Second-order bounds on the electron repulsion of 2-hydroxyfuran

2-Hydroxyfuran, C₄H₄O₂, is the planar ring O–C(OH)–CH–CH–CH, numbered 1 to 5 in that order, with O6 on C2. The ring atoms lie on a circle in the yz plane, with z pointing from its centre to O1 and numbers increasing from +z towards +y, and outside bonds are radial (120° angles within substituents, O–H turned towards the next ring atom). It has O1–C2 = 1.32, C2–C3 = 1.39, C3–C4 = 1.43, C4–C5 = 1.37, C5–O1 = 1.36, C2–O6 = 1.33, O–H = 0.97 and C–H = 1.09 Å. Ĥ is the Coulomb Hamiltonian of 8 π electrons (36 more are frozen) in 6 orbitals: π₁² π₂² π₃² π₄² of Hartree–Fock (RHF) in cc-pVDZ, and the 2 virtual π combinations closest to the STO-3G space. Its rounded integrals define a finite-basis problem, not the continuum one. Energies are in Eh, with totals counted from E(RHF) = −303.493 Eh. The Fock levels are π₁ −0.668 (45% on O1), π₂ −0.565 (68% on O6), π₃ −0.390 (39% on C4), π₄ −0.289 (35% on C5), π₅ 0.266 (34% on C2) and π₆ 0.358 (35% on C4). Percentages are uncertified weights of orbitals on atoms and, below, of vectors in excitations i → a of the RHF determinant (only the largest are listed).

ψ is the lowest of 105 ¹A′ states (in Cs), and A is the electron repulsion, Σ1/r_ij over pairs of the 8 active electrons (in Eh). Operators are projected on these states. Enclose ⟨A⟩ in ψ with a width quadratic in the error of the trial states φ: the normalized Møller–Plesset wavefunctions through a given order. A sharp floor under the second level may be used. Bounds are rounded outwards. Widths are taken from the printed bounds; other table entries, intermediate steps and diagnostics use unrounded values.

As exceptions, shares of the width and ratios quoted in the text come from the printed numbers. The bound s on the sine of φ's angle to ψ is rounded up.

On the ¹A′ states, verified factorizations give A₋ = 7.64 ≤ A ≤ A₊ = 9.63. The second ¹A′ level (36% π₃ → π₅), rounded down, is β = 0.274. A verified Cholesky factorization of Ĥ − β plus a rank-one term proves that only ψ lies below it (this step needs the whole matrix, and is not timed below). Let E and a be the means in φ, r = (Ĥ − E)φ, σ = ‖r‖ and f = (A − a)φ. By Temple and Eckart, the sine of φ's angle to ψ is at most s = σ/√(σ² + (β − E)²).

For x ⊥ φ, subtracting [Ĥ, |x⟩⟨φ| − |φ⟩⟨x|] from A leaves ⟨A⟩ unchanged since ψ is an eigenstate (the hypervirial theorem). In φ, the mean becomes a′ = a − 2⟨r, x⟩ and the spread ρ = ‖f − Kx‖, where K is Ĥ − E projected off φ. Splitting ψ along and across φ then puts ⟨A⟩ between a′ ∓ 2sρ + s²(A∓ − a′ ∓ 2σ‖x‖), and solving Kx ≈ f removes the term linear in s.

Order 3 has E = −0.0465 and σ = 0.01853, so s = 0.01853/√(0.01853² + 0.3205²) ≈ 0.0578. It has a = 8.01661, ‖f‖ = 0.2873 and ⟨r, f⟩ = 0.00112. On f, K has mean 0.59675 and root mean square 0.64202, so the best multiple is x = (0.59675/0.64202²) f = 1.45 f, with ρ = 0.2873×√(1 − (0.59675/0.64202)²) ≈ 0.106. With x minimizing ρ among m vectors f, Kf, …:
m | ms | ρ | ‖x‖ | a′ | 2sρ | lower | upper
0 | – | 0.287 | 0 | 8.01661 | 0.0332 | 7.982 | 8.056
1 | 0.9 | 0.106 | 0.416 | 8.01336 | 0.0122 | 7.999 | 8.032
2 | 3 | 0.0497 | 0.513 | 8.01434 | 0.00574 | 8.007 | 8.026
4 | 6 | 0.0120 | 0.563 | 8.01613 | 0.00138 | 8.0134 | 8.0230
8 | 8 | 0.000963 | 0.570 | 8.01631 | 0.000111 | 8.0148 | 8.0219
16 | 12 | 3.63×10⁻⁶ | 0.570 | 8.01630 | 4.19×10⁻⁷ | 8.0149 | 8.0218

At m = 8 the bounds are 8.01631 − 0.000111 − 0.00333×(0.376 + 0.021) and 8.01631 + 0.000111 + 0.00333×(1.614 + 0.021). The two terms in ρ are then 3.1% of the width, against 90% at m = 0. The last x is 33% π₄ → π₅, 25% π₃ → π₅ and 18% π₄ → π₆, and its largest contributions to a′ − a are 0.0013 (π₄ → π₅), 0.00080 (π₃ → π₅) and −0.00057 (π₃ π₄ → π₅ π₆).

Diagonalization gives 8.0164019, from which these errors are counted. Each row uses the first m within 15% of its best width, and the last column divides its width by 0.0673, the distance from RHF's 8.0837 to the uncertified true 8.0164 (A₋ or A₊ marks a bound no better than that):
φ | dimension | σ | s | error of a | of the last a′ | width at m = 0 | m used | lower | upper | relative width
RHF | 1 | 0.200 | 0.591 | 0.067 | −0.021 | 1.5 | 4 | 7.73 | 8.69 | 14
order 1 | 45 | 0.0795 | 0.247 | 0.018 | −0.0027 | 0.44 | 4 | 7.97 | 8.13 | 2.4
order 2 | 105 | 0.0374 | 0.117 | 0.0039 | −0.00052 | 0.18 | 8 | 8.009 | 8.039 | 0.45
order 3 | 105 | 0.0185 | 0.0578 | 0.00021 | −0.00010 | 0.074 | 8 | 8.0148 | 8.0219 | 0.11
order 4 | 105 | 0.00928 | 0.0290 | −0.00057 | −2.1×10⁻⁵ | 0.035 | 8 | 8.0160 | 8.0178 | 0.027
order 6 | 105 | 0.00225 | 0.00702 | −0.00032 | −7.9×10⁻⁷ | 0.0082 | 16 | 8.016382 | 8.016481 | 0.0015
order 8 | 105 | 0.000493 | 0.00154 | −7.5×10⁻⁵ | −3.3×10⁻⁸ | 0.0019 | 16 | 8.0164009 | 8.0164057 | 7.1×10⁻⁵

From order 1 to order 8, s falls 160-fold, the plain width 230-fold and the corrected one 33000-fold. The RHF value, 8.08367038, is first excluded by order 2, and order 8 proves that correlation in this space lowers ⟨A⟩ by 0.0672646 to 0.0672695 Eh.